A Landau-level droplet of seven spin-polarized fermions at L = 32 with V₁, V₃ and V₅ repulsion: bounds from smaller clusters

Seven spin-polarized fermions in the plane are restricted to one Landau level, with orbitals of angular momentum 0, 1, 2, … and total angular momentum L = 32, which leaves 49 states. A pair of relative angular momentum m (odd) has the energy V_m = 1 at m = 1, 0.5 at m = 3, 0.25 at m = 5 and 0 beyond. Bound the least interaction energy E.

Bounds are rounded outwards (lower ones down, upper ones up), the certificate's constant down, and the first term of each S(x) up. Gaps come from the printed numbers.

The energy is Σ V_m n_m, where n_m ≥ 0 is the mean number of pairs with that m, so conditions on the n_m bound it from below. The m of the 21 pairs sum to 7/2 times the part of L that isn't in the centre of mass, so Σ m n_m ≤ 7·32/2 = 112, a mean m ≤ 16/3. The optimum, on the convex hull of V_m, is n₃ = 8.75 and n₇ = 12.25, with V₃ = 0.5 and V₇ = 0, so E ≥ 8.75·0.5 + 12.25·0 → 4.37.

The guiding-centre structure factor at wave number √x is a mean square. Averaged over directions, that says S(x) = 3.5 exp(x/2) + Σ n_m L_m(x) ≥ 0, with Laguerre's L_m. With the first term rounded up, that optimum has S(0.6) ≈ 4.73 + 8.75·(−0.296) + 12.25·(−0.504) ≈ −4.0. Imposing it at 19 points up to x = 5 gives 6.51, at n₁ ≈ 5.09, n₃ ≈ 2.85, n₇ ≈ 11.63, n₁₁ ≈ 0.793 and n₁₃ ≈ 0.630 (rounded afterwards). The rounded certificate is V_m ≥ 0.8737 − 0.0726 m + 0.666 L_m(0.6) + 0.0207 L_m(3) + 0.0088 L_m(4) for m = 1, 3, …, 31, so E ≥ 21·0.8737 − 0.0726·112 − 0.666·4.73 − 0.0207·15.69 − 0.0088·25.87 ≥ 6.51.

Clusters give another bound. Let e_k(M) be the least energy of k particles with angular momentum M. Any k of the seven have the same energy per pair as the whole, and a mean internal M ≤ 32(k − 1)/6, so the lower convex hull of e_k over all M ≤ 32 bounds that energy. Only M near the mean are listed, but the hull also takes in the others, bounded by diagonalization or by the hull for k − 1.
k = 3, mean M ≤ 32/3: for M = 6 to 15, e₃ ≥ 1.6406, 1.6289, 1.3359, 0.9606, 0.9606, 0.812, 0.4657, 0.4657, 0.4657, 0.1751. The hull rests on M = 9 and 12, so E ≥ (21/3)·[(4/9)·0.9606 + (5/9)·0.4657] ≥ 4.79.
k = 4, mean M ≤ 16: for M = 11 to 21, e₄ ≥ 3.1435, 2.7192, 2.4546, 2.0823, 2.0823, 1.9613, 1.6733, 1.3793, 1.3793, 1.2981, 1.1663. The hull rests on M = 14 and 18, so E ≥ (21/6)·[(1/2)·2.0823 + (1/2)·1.3793] ≥ 6.05.
k = 5, mean M ≤ 64/3: for M = 17 to 26, e₅ ≥ 4.5795, 4.1324, 3.9295, 3.4863, 3.4863, 3.2824, 3.0497, 2.8697, 2.5892, 2.5892. The hull rests on M = 20 and 25, so E ≥ (21/10)·[(11/15)·3.4863 + (4/15)·2.5892] ≥ 6.81.
k = 6, mean M ≤ 80/3: for M = 22 to 31, e₆ ≥ 6.8412, 6.5712, 6.1565, 5.783, 5.6246, 5.139, 5.139, 4.9303, 4.6804, 4.417. The hull rests on M = 21 and 27, so E ≥ (21/15)·[(1/18)·6.8412 + (17/18)·5.139] ≥ 7.32.

From above, the best single configuration, in the orbitals 1, 2, 3, 5, 6, 7, 8, has n₁, n₃, …, n₁₅ ≈ 5.64, 3.85, 3.58, 3.17, 2.12, 1.22, 1.02, 0.39 and, from all its unrounded n_m, E ≤ 8.47. Diagonalization gives 4.80, 4.39, 3.83, 3.23, 2.19, 1.19, 0.75, 0.48 and E ≤ 7.95.
bound | largest matrix | E ≥ | gap/7.95 | time
pairs | 1 | 4.37 | 45% | –
pairs and S(x) | 1 | 6.51 | 18% | 20 ms
k = 3 | 19 | 4.79 | 40% | 10 ms
k = 4 | 94 | 6.05 | 24% | 20 ms
k = 5 | 255 | 6.81 | 14% | 40 ms
k = 6 | 163 | 7.32 | 7.9% | 50 ms

For L = 29 to 34, the best of these methods, rerun at each L, put E in [8.31, 8.94], [7.98, 8.78], [7.65, 8.32], [7.32, 7.95], [7.06, 7.64], [6.84, 7.46].